Delsarte–Yudin bounds for 31 particles on the sphere S¹⁴ with the long-range repulsion −r

N = 31 classical particles lie on the unit sphere in ℝ¹⁵, and r is the chord between two. The energy E sums −r over all 465 pairs, and E₀ is its minimum.

Bounds are rounded outwards (lower ones down, upper ones up). Gaps come from the printed bounds, and shares of the gap are rounded so that they add up.

With t = x·y = 1 − r²/2, a pair has f(t) = −(2 − 2t)^(1/2). The zonal polynomials of S¹⁴ are P₁ = t, P₂ = (15t² − 1)/14, P₃ = (17t³ − 3t)/14, P₄ = (323t⁴ − 102t² + 3)/224, … By the addition theorem, each structure factor S_k = 1 + (2/31) Σ_pairs P_k(t) is a sum of squares. For h = Σ c_k P_k,
E = 480.5 c₀ − 15.5 h(1) + Σ_pairs (f − h) + 15.5 Σ_(k≥1) c_k S_k,
so E₀ ≥ 480.5 c₀ − 15.5 h(1) if h ≤ f and c₁, c₂, … ≥ 0.

Where should h touch f? The uniform moments are ⟨t^j⟩ = 0, 1/15, 0, 1/85, … If S₁ to S_m vanished, a particle's 30 partners would have Σ t^j = 31⟨t^j⟩ − 1 = −1, 16/15, −1, −54/85, … up to j = m. Rule m, the Gauss or Radau quadrature for these sums, puts w partners at each root t of a polynomial. As f's derivatives are nonnegative, its Hermite interpolant there is an h ≤ f. Each has c_k ≥ 0, and proves E₀ ≥ 15.5 Σ w f. The last column is the rule's own 1 + Σ w P_(m+1)(t), which no real configuration can make negative. All entries are calculated from the unrounded t and w.
m | polynomial | t (w) | f(t) | lower bound | S_(m+1)
1 | 30t + 1 | −1/30 (30) | −1.438 | −668.48 | −1.1
2 | (t + 1)(435t − 1) | −1 (1.07), 0.002 (28.93) | −2.000, −1.413 | −666.5636 | −0.081
3 | 225t² + 210t − 1 | −0.938 (1.21), 0.005 (28.79) | −1.969, −1.411 | −666.5260 | 2.3
At m = 4, the rule has a root outside (−1, 1). Rule 3 has S₅ = 0.21, S₆ = 1.6, S₇ = 0.37, S₈ = 1.6, S₉ = 0.54, and nothing negative up to k = 16, so by duality those degrees add nothing.

For an explicit h of degree 3, round the nodes to −0.9, −0.9, 0, 0 (doubled where h is tangent). Calculated unrounded and shown to 6 decimals, f's divided differences are
order 0: −1.949359, −1.949359, −1.414214, −1.414214
order 1: 0.512989, 0.594606, 0.707107
order 2: 0.090685, 0.125001
order 3: 0.038129
h = −1.949359 + 0.512989(t + 0.9) + 0.090685(t + 0.9)² + 0.038129(t + 0.9)²t
= −1.414214 + 0.707107t + 0.159317t² + 0.038129t³
= −1.403592 + 0.713835 P₁ + 0.148696 P₂ + 0.0314 P₃.
Here f − h = (t + 0.9)²t² f⁽⁴⁾(ξ)/24 ≥ 0, h(1) = −0.509661 and E₀ ≥ −666.527.

The best of 1000 numerical descents has, numerically, 3 kinds of site (15 + 15 + 1). Its pairs lie at t = −0.998 (×15), −0.221 (×15), −0.046 (×105), −0.019 (×105), 0.035 (×210), 0.155 (×15), where f = −1.999, −1.563, −1.446, −1.428, −1.390, −1.300 (at the unrounded t). Its verified energy gives −666.5260 ≤ E₀ ≤ −666.4808. Random positions average −651.77, so the correlation energy (the amount that the upper bound saves) is 14.71. Relative to the correlation energy, the gap is 14% at degree 1, 0.56% at 2 and 0.31% at 3.

Of the remaining gap of 0.0452, Σ (f − h) supplies 59.0% (all shares are uncertified, and from unrounded values). Here the trial's pairs are assigned to the relaxed optimum's nearest shell in t:
r | partners, relaxed | partners, trial | share of gap
1.411 | 28.8 | 29.03 | 57.5%
1.969 | 1.21 | 0.97 | 1.5%
The S_k supply 41.0%. Forbidding P_k at degree 3 adds the last column to the relative gap. A 0 means zero within the solvers' tolerance.
k | c_k | relaxed S_k | trial S_k | share of gap | loss
1 | 0.714 | 0 | 5.8×10⁻⁸ | under 0.1% | 913%
2 | 0.148 | 0 | 2.7×10⁻⁵ | 0.1% | 13%
3 | 0.0307 | 0 | 0.039 | 40.9% | 0.26%

No slack term can exceed the gap, so a ground state has every r ≥ 0.8 (by interval bounds on the last f − h; the trial's least is 1.300) and S₁ ≤ 0.0452/(15.5c₁) ≤ 0.0041, or |Σx| ≤ 0.36.